Relaxation rate of a facilitated spin chain with a softened constraint

In equilibrium the sites of an infinite chain independently hold 0 or 1, with probabilities 1/5 and 4/5. Site i is redrawn at rate 1 if at least one of the sets {i + 2} and {i − 1, i + 1, i + 3} holds only 1's, and at rate 1/20 otherwise. Bound the generator's gap Δ.

All bounds are rounded outwards (lower ones down, upper ones up). The percentage width comes from the printed bounds, as does the percentage after “at least”, which is rounded down.

Minus the generator is H = Σhᵢ, where hᵢ = g(1 − average over site i), and the rate g depends on the context, which is written with a dot for that site. Comparison with independent sites gives Δ ≥ 1/20.

On 2 free sites (in parentheses) between fixed ones, the nonzero blocks of H are
0(00,01,10,11)000 (and 3 more with this spectrum): [[8,−4,−4,0], [−1,5,0,−4], [−1,0,5,−4], [0,−1,−1,2]]/100, eigenvalues 0, 1/20 (×2), 1/10
0(00,01,10,11)010 (and 3 more with this spectrum): [[84,−80,−4,0], [−20,24,0,−4], [−1,0,81,−80], [0,−1,−20,21]]/100, eigenvalues 0, 1/20, 1, 21/20
0(00,01,10,11)101 (and 3 more with this spectrum): [[84,−4,−80,0], [−1,81,0,−80], [−20,0,100,−80], [0,−20,−20,40]]/100, characteristic polynomial x(x − 1)(100x² − 205x + 86), eigenvalues 0, (41 − √305)/40, 1, (41 + √305)/40
0(00,01,10,11)110 (and 3 more with this spectrum): [[8,−4,−4,0], [−1,5,0,−4], [−1,0,5,−4], [0,−1,−1,2]]/5, eigenvalues 0, 1 (×2), 2

On 3 free sites, the slowest blocks of H are
0(000,001,010,011,100,101,110,111)000 (and 3 more with this spectrum): [[12,−4,−4,0,−4,0,0,0], [−1,85,0,−4,0,−80,0,0], [−1,0,9,−4,0,0,−4,0], [0,−1,−1,82,0,0,0,−80], [−1,0,0,0,9,−4,−4,0], [0,−20,0,0,−1,25,0,−4], [0,0,−1,0,−1,0,6,−4], [0,0,0,−20,0,−1,−1,22]]/100, characteristic polynomial x(20x − 1)²(10x − 1)(2000x² − 2200x + 181)(250x² − 300x + 37), eigenvalues 0, 1/20 (×2), 0.0896, 1/10, (30 − √530)/50, …
0(000,001,010,011,100,101,110,111)100: [[88,−4,−80,0,−4,0,0,0], [−1,161,0,−80,0,−80,0,0], [−20,0,28,−4,0,0,−4,0], [0,−20,−1,101,0,0,0,−80], [−1,0,0,0,85,−4,−80,0], [0,−20,0,0,−1,101,0,−80], [0,0,−1,0,−20,0,25,−4], [0,0,0,−20,0,−20,−1,41]]/100, characteristic polynomial x(20x − 1)(x − 1)(20x − 21)(2000x² − 2200x + 181)(2000x² − 6200x + 4381), eigenvalues 0, 1/20, 0.0896, 1, 1.01, …

Upper bounds. A test function Σₓe^(ikx)uₓ gives Δ ≤ f/S, its Dirichlet form over its variance, per site. Below, [w] is 1 where the string w occurs and 0 elsewhere. For u = [0] at k = 0, f sums probability × rate × |change|² over one direction of each move that contributes: (1→0)00 4/125 × 1/100 × 1; (1→0)01 16/125 × 1/5 × 1; (1→0)11 64/125 × 1/5 × 1; 0(1→0)10 16/625 × 1/100 × 1; 1(1→0)100 64/3125 × 1/100 × 1; 1(1→0)101 256/3125 × 1/5 × 1. S is the Fourier sum of the covariances at all distances, and both come from unrounded values. The best few distinct bounds from each length of string, with k the best multiple of π/2 or π/3 for each u:
u | mean | covariance at distance 0, 1, … | k | S | f | Δ ≤
[0] | 1/5 | 4/25 | 0 | 4/25 | 0.1452 | 0.908
[01] | 4/25 | 84/625, −16/625 | π | 116/625 | 0.187 | 1.01
[11] | 16/25 | 144/625, 64/625 | 0 | 272/625 | 0.436 | 1.01
[101] | 16/125 | 0.112, −256/15625, 64/15625 | π | 0.1526 | 0.1530 | 1.01
[110] | 16/125 | 0.112, −256/15625, −256/15625 | π/2 | 0.1444 | 0.1595 | 1.11
[0000] | 1/625 | 0.00160, 0.000317, 24/390625, 4/390625 | 0 | 928/390625 | 5232/1953125 | 327/290
[00000] | 1/3125 | 0.000320, 0.0000639, 0.0000127, 2.46×10⁻⁶, … | 0 | 0.000479 | 0.000555 | 1.16
[000000] | 1/15625 | 0.0000640, 0.0000128, 2.56×10⁻⁶, 5.08×10⁻⁷, … | 0 | 0.0000959 | 0.000115 | 1.20
Optimizing u on 2, 3, 7, 9 sites (2, 4, 64, 256 parameters, 0.5 s) gives Δ ≤ 0.896, 0.801, 0.704, 0.699 at k = 0.

Lower bounds. Let εₘ be the least nonzero level of m consecutive terms with the worst fixed boundary. Terms more than 3 apart commute, so their products are ≥ 0, and ‖h‖ ≤ 1. Squaring the block and adding its translates, as Knabe did, then gives Δ ≥ (mεₘ − 3²)/(m − 3), which no length below makes positive. More flexibly, a semidefinite program makes Σᵢⱼhᵢhⱼ/(m − |i − j|) − γΣhᵢ/m + Y⊗1 − 1⊗Y ≥ 0 on the block, where Y acts on the excited states of m − 1 terms, within each class of strings that they connect. Over all translates Y cancels and only distant products are missing, so H² ≥ γH and Δ ≥ γ.
m | largest matrix | εₘ ≥ | that boundary | unknowns in Y | γ | seconds
4 | 16 | 1/20 | 0…000 | 448 | 0.269 | 0.2
5 | 32 | 1/20 | 0…000 | 1920 | 0.348 | 3
6 | 64 | 1/20 | 0…000 | 7936 | 0.427 | 95
7 | 128 | 0.049999 | 0…000 | – | not run | 0.1
8 | 256 | 0.049999 | 0…000 | – | not run | 0.6

What mattered at m = 5. Each version of that inequality is limited by a worst block state (uncertified), whose products at distance 0, 1, … add up to about the best γ, in units of its energy. With Y = 0 it has ≈0, ≈0, ≈0, 40, 60% of its energy on successive terms (averaged over degenerate states), whereas Y forces equal shares.
version | % of its energy in the leading contexts | products by distance | γ
Y = 0 | 1·100: 42, 1·000: 22, 1·001: 16, 0·100: 10, the rest: 10 | 0.0500, ≈0, ≈0, ≈0, ≈0 | 0.0499
no products beyond distance 3 | 0·000: 96, 0·010: 2, 1·000: 1, the rest: 1 | 0.078, 0.072, 0.047, 0.077 | 0.273
full | 0·000: 93, 0·010: 4, 1·000: 1, 1·101: 1, the rest: 1 | 0.094, 0.068, 0.037, 0.076, 0.074 | 0.348

So 0.427 ≤ Δ ≤ 0.699, a width of 39% of the upper bound. The level ε₈ ≤ 0.050001, with ≈0, ≈0, ≈0, ≈0, ≈0, ≈0, 40, 60% of its energy on successive terms (averaged over its degenerate states), lies at least 88% below Δ: the ends put it inside the bulk gap.